Weighted Anderson clusters for the spin-(1, 3/2) Heisenberg two-leg ladder with biquadratic exchange

Each cell n ∈ ℤ has spins aₙ and bₙ of lengths 1 and 3/2 (ħ = 1), and

H = Σₙ [aₙ·aₙ₊₁ + bₙ·bₙ₊₁ + 2 aₙ·bₙ + 0.2 [(aₙ·aₙ₊₁)² + (bₙ·bₙ₊₁)²] + 0.4 (aₙ·bₙ)²].

Bound the ground-state energy per cell, e, by sharing each coupling among its copies in a finite cluster, equally and then optimally.

Gaps come from the printed, rounded bounds.

If the translates of K add up to H, then e is at least K's lowest level. All bounds are verified and rounded outwards. On the consecutive sites a₁, b₁, a₂, b₂ (written a₁…b₂), equal shares give

K = a₁·a₂ + b₁·b₂ + a₁·b₁ + a₂·b₂ + (1/5) [(a₁·a₂)² + (b₁·b₂)² + (a₁·b₁)² + (a₂·b₂)²].

The lowest sectors of K begin at −4.261 for total spin 0 (3 multiplets), −4.020 for 1 (7), −3.005 for 2 (8) and −1.096 for 3 (6). So e ≥ −4.261.

On a₁…a₃, equal shares give

K = (1/2) (a₁·a₂ + a₂·a₃) + b₁·b₂ + a₁·b₁ + a₂·b₂ + (1/10) [(a₁·a₂)² + (a₂·a₃)²] + (1/5) [(b₁·b₂)² + (a₁·b₁)² + (a₂·b₂)²].

The lowest sectors of K begin at −3.701 for total spin 0 (7 multiplets), −4.0651 for 1 (18), −3.687 for 2 (21) and −2.571 for 3 (17). So e ≥ −4.066.

The lowest multiplet has ⟨a₁·a₂⟩ = −1.10 and ⟨a₂·a₃⟩ = −1.25; ⟨a₁·b₁⟩ = −2.22 and ⟨a₂·b₂⟩ = −1.99; ⟨(a₁·a₂)²⟩ = 2.03 and ⟨(a₂·a₃)²⟩ = 2.18; ⟨(a₁·b₁)²⟩ = 5.29 and ⟨(a₂·b₂)²⟩ = 4.55. To first order, moving part of a positive coupling to a copy with a higher mean raises the level, though the joint optimum need not follow this for every copy. Optimizing and rounding gives

K = 0.5 a₁·a₂ + 0.5 a₂·a₃ + b₁·b₂ + 0.55 a₁·b₁ + 1.45 a₂·b₂ + 0.1 (a₁·a₂)² + 0.1 (a₂·a₃)² + 0.2 (b₁·b₂)² + 0.15 (a₁·b₁)² + 0.25 (a₂·b₂)².

The lowest sectors of K begin at −3.646 for total spin 0, −4.0331 for 1, −3.817 for 2 and −2.845 for 3. So e ≥ −4.034. This cluster's −4.033 in the table below uses the shares before rounding.

Matrix-product states of bond dimension χ give e ≤ −3.473 (χ = 2), −3.729 (χ = 4), −3.798 (χ = 8), −3.813 (χ = 16), −3.818 (χ = 32) and −3.819 (χ = 48). For 7 of the 10 clusters tried, picked by their results, the table has the lower bound with equal shares, that level's total spin, and the bound with optimized shares. A gap is the distance to −3.819 as a fraction of that bound's depth below the infinite-temperature energy of 529/240.

cluster | spins | states | equal shares | total spin | gap | optimized | gap | time
a₁…b₂ | 4 | 144 | −4.261 | 0 | 7.3% | −4.261 | 7.3% | 0.01 s
a₁…a₃ | 5 | 432 | −4.066 | 1 | 4.1% | −4.033 | 3.6% | 0.07 s
a₁…b₃ | 6 | 1728 | −4.028 | ½ | 3.5% | −3.967 | 2.5% | 0.2 s
b₁…a₄ | 6 | 1728 | −3.957 | 5/2 | 2.3% | −3.949 | 2.2% | 0.3 s
a₁…a₄ | 7 | 5184 | −3.960 | 3/2 | 2.3% | −3.922 | 1.7% | 0.5 s
a₁…b₄ | 8 | 20736 | −3.984 | 0 | 2.7% | −3.912 (unconverged) | 1.5% | 7 s
b₁…a₅ | 8 | 20736 | −3.952 | 0 | 2.2% | −3.921 | 1.7% | 7 s

So −3.912 ≤ e ≤ −3.819. The lower bound comes from the row a₁…b₄, by a separate certificate that is not printed. Optimized, b₁…a₄ already beats the −3.952 of eight spins with equal shares. On b₁…a₄ optimizing gains 0.008. With the rest kept equal, reweighting aₙ·aₙ₊₁ and bₙ·bₙ₊₁ alone recovers 40% of the unrounded gain; aₙ·bₙ alone, 53%; (aₙ·aₙ₊₁)² and (bₙ·bₙ₊₁)² alone, 33%; (aₙ·bₙ)² alone, 42% (separate gains need not add up).

On b₁…a₅, the rounded shares below, listed from left to right, prove e ≥ −3.922. This cluster's −3.921 in the table above uses the shares before rounding. At the optimum, some state of the lowest level gives all copies of a term one mean. The means are uncertified.

term | copies' means at equal shares | new shares | common mean at the optimum | trial state
aₙ·aₙ₊₁ | −1.22, −1.00, −1.30 | 0.3, 0.48, 0.22 | −1.135 | −1.077
bₙ·bₙ₊₁ | −2.62, −2.44, −2.61 | 0.09, 0.41, 0.5 | −2.558 | −2.431
aₙ·bₙ | −2.08, −2.01, −2.02 | 0.29, 0.95, 0.76 | −2.037 | −2.018
(aₙ·aₙ₊₁)² | 2.14, 1.96, 2.25 | 0.07, 0.09, 0.04 | 2.076 | 2.020
(bₙ·bₙ₊₁)² | 7.97, 7.40, 8.00 | 0.02, 0.08, 0.1 | 7.780 | 7.331
(aₙ·bₙ)² | 4.79, 4.61, 4.62 | 0.07, 0.16, 0.17 | 4.684 | 4.638

Periodic rings have the uncertified energies per cell −3.2363 for 3 cells (above [−3.912, −3.819]) and −3.9076 for 4 (inside).

With coupling J on (aₙ·bₙ)², the cluster a₁…a₃ has these rounded best shares. The upper bounds use χ ≤ 16.

J | equal-share bound | shares of aₙ·aₙ₊₁ | aₙ·bₙ | (aₙ·aₙ₊₁)² | (aₙ·bₙ)² | e ≥ | e ≤
0.2 | −5.104 | 0.5, 0.5 | 0.5, 1.5 | 0.1, 0.1 | 0.1, 0.1 | −5.068 | −4.792
0.6 | −3.157 | 0.55, 0.45 | 0.55, 1.45 | 0.15, 0.05 | 0.2, 0.4 | −3.140 | −2.949
0.8 | −2.503 | 0.7, 0.3 | 0.55, 1.45 | 0.25, −0.05 | 0.25, 0.55 | −2.467 | −2.238
1.2 | −1.881 | 0.8, 0.2 | 0.6, 1.4 | 0.3, −0.1 | 0.3, 0.9 | −1.748 | −1.438